A relativistic kinetic energy with a linear-plus-quadratic potential in three dimensions

(a) A particle in three dimensions has H = √(p² + M²) + V with M = 0 and V = 9r² + 9r (ħ = c = 1). Enclose its lowest energy E₀ with angular momentum ℓ = 1.
(b) As in (a), with M = 1.

Bounds are rounded outwards (lower ones down, upper ones up), and Kato's constant is rounded down. Gaps and percentages come from the rounded numbers as printed.

(a) Writing ψ = rYf(r), with Y a spherical harmonic, makes f a radial function in 5 dimensions, on which |p| acts as it does there. As e^(−t|p|) preserves positivity, Barta's |p| ≥ (|p|φ)/φ holds for φ > 0. On the Poisson kernel b(b² + r²)^(−3), and on its integral over b, |p| acts as −∂/∂b.

Kato's inequality has the constant π/2 > 25/16 here, so |p| ≥ (25/16)/r. With U = V + (25/16)/r,
  r(U − 26/3) = 9r³ + 9r² − 26r/3 + 25/16 = (r − 1/3)²(9r + 11) + 4(r − 7/24)² ≥ 0
so E₀ ≥ 26/3 > 8.66.

φ = (4/25 + r²)^(−2) gives |p| ≥ (8/5)/(4/25 + r²). With U = V + (8/5)/(4/25 + r²),
  (25r² + 4)(U − 59/6) = 225r⁴ + 225r³ − 1259r²/6 + 36r + 2/3 = (r − 1/3)²(225r² + 375r + 9/2) + (32/3)(r − 1/8)² ≥ 0
so E₀ ≥ 59/6 > 9.83.

φ = (144/625 + r²)^(−3) gives |p| ≥ (12/5 − 25r²/12)/(144/625 + r²). With U = V + (12/5 − 25r²/12)/(144/625 + r²),
  (625r² + 144)(U − 103/10) = 5625r⁴ + 5625r³ − 77323r²/12 + 1296r + 84/5 = (r − 3/8)²(5625r² + 39375r/4 + 1792/15) + 9199r²/320 + 1693r/1280 ≥ 0
so E₀ ≥ 103/10 = 10.3.

Upper bound. The state f = e^(−a²r²/2) has ⟨H⟩ = 8a/(3√π) + 45/(2a²) + 24/(√π·a). That is least near a = 4.05, and a = 4 gives E₀ ≤ 32/(3√π) + 45/32 + 6/√π = 45/32 + 50/(3√π) < 10.81.

So 10.30 ≤ E₀ ≤ 10.81, a gap of 4.7% of the height above M + min V (10.8). Numerically (uncertified) E₀ ≈ 10.762. On the same scale the lower bounds 8.66, 9.83 and 10.30 miss it by 19%, 8.6% and 4.3%, and the upper by 0.44%.

(b) By Cauchy–Schwarz, √(p² + M²) ≥ k|p| + M√(1 − k²) for 0 ≤ k ≤ 1.

Kato's inequality has the constant π/2 > 25/16 here, so |p| ≥ (25/16)/r. With k = 24/25 and U = V + (24/25)((25/16)/r),
  r(U − 67/8) = 9r³ + 9r² − 67r/8 + 3/2 = 9r(r − 1/3)² + 15(r − 5/16)² + 9/256 ≥ 0
so E₀ ≥ 67/8 + 7/25 = 1731/200 > 8.65.

φ = (9/64 + r²)^(−2) gives |p| ≥ (3/2)/(9/64 + r²). With k = 24/25 and U = V + (24/25)((3/2)/(9/64 + r²)),
  (64r² + 9)(U − 155/16) = 576r⁴ + 576r³ − 539r² + 81r + 1989/400 = r(r − 1/3)²(576r + 960) + 37(r − 7/20)² + 7r/30 + 11/25 ≥ 0
so E₀ ≥ 155/16 + 7/25 = 3987/400 > 9.96.

φ = (81/400 + r²)^(−3) gives |p| ≥ (9/4 − 20r²/9)/(81/400 + r²). With k = 24/25 and U = V + (24/25)((9/4 − 20r²/9)/(81/400 + r²)),
  (400r² + 81)(U − 301/30) = 3600r⁴ + 3600r³ − 12413r²/3 + 729r + 513/10 = r(r − 2/5)²(3600r + 6480) + (4617/10)(r − 1/3)² + 259r²/30 ≥ 0
so E₀ ≥ 301/30 + 7/25 = 1547/150 > 10.31.

Upper bound. The state f = e^(−a²r²/2) has ⟨H⟩ ≤ √(5a²/2 + 1) + 45/(2a²) + 24/(√π·a), by concavity of the root. That is least near a = 3.99, and a = 4 gives E₀ ≤ √41 + 45/32 + 6/√π < 11.20.

So 10.31 ≤ E₀ ≤ 11.20, a gap of 9.0% of the height above M + min V (9.86). Numerically (uncertified) E₀ ≈ 10.856. On the same scale the lower bounds 8.65, 9.96 and 10.31 miss it by 22%, 9.1% and 5.5%, and the upper by 3.5%.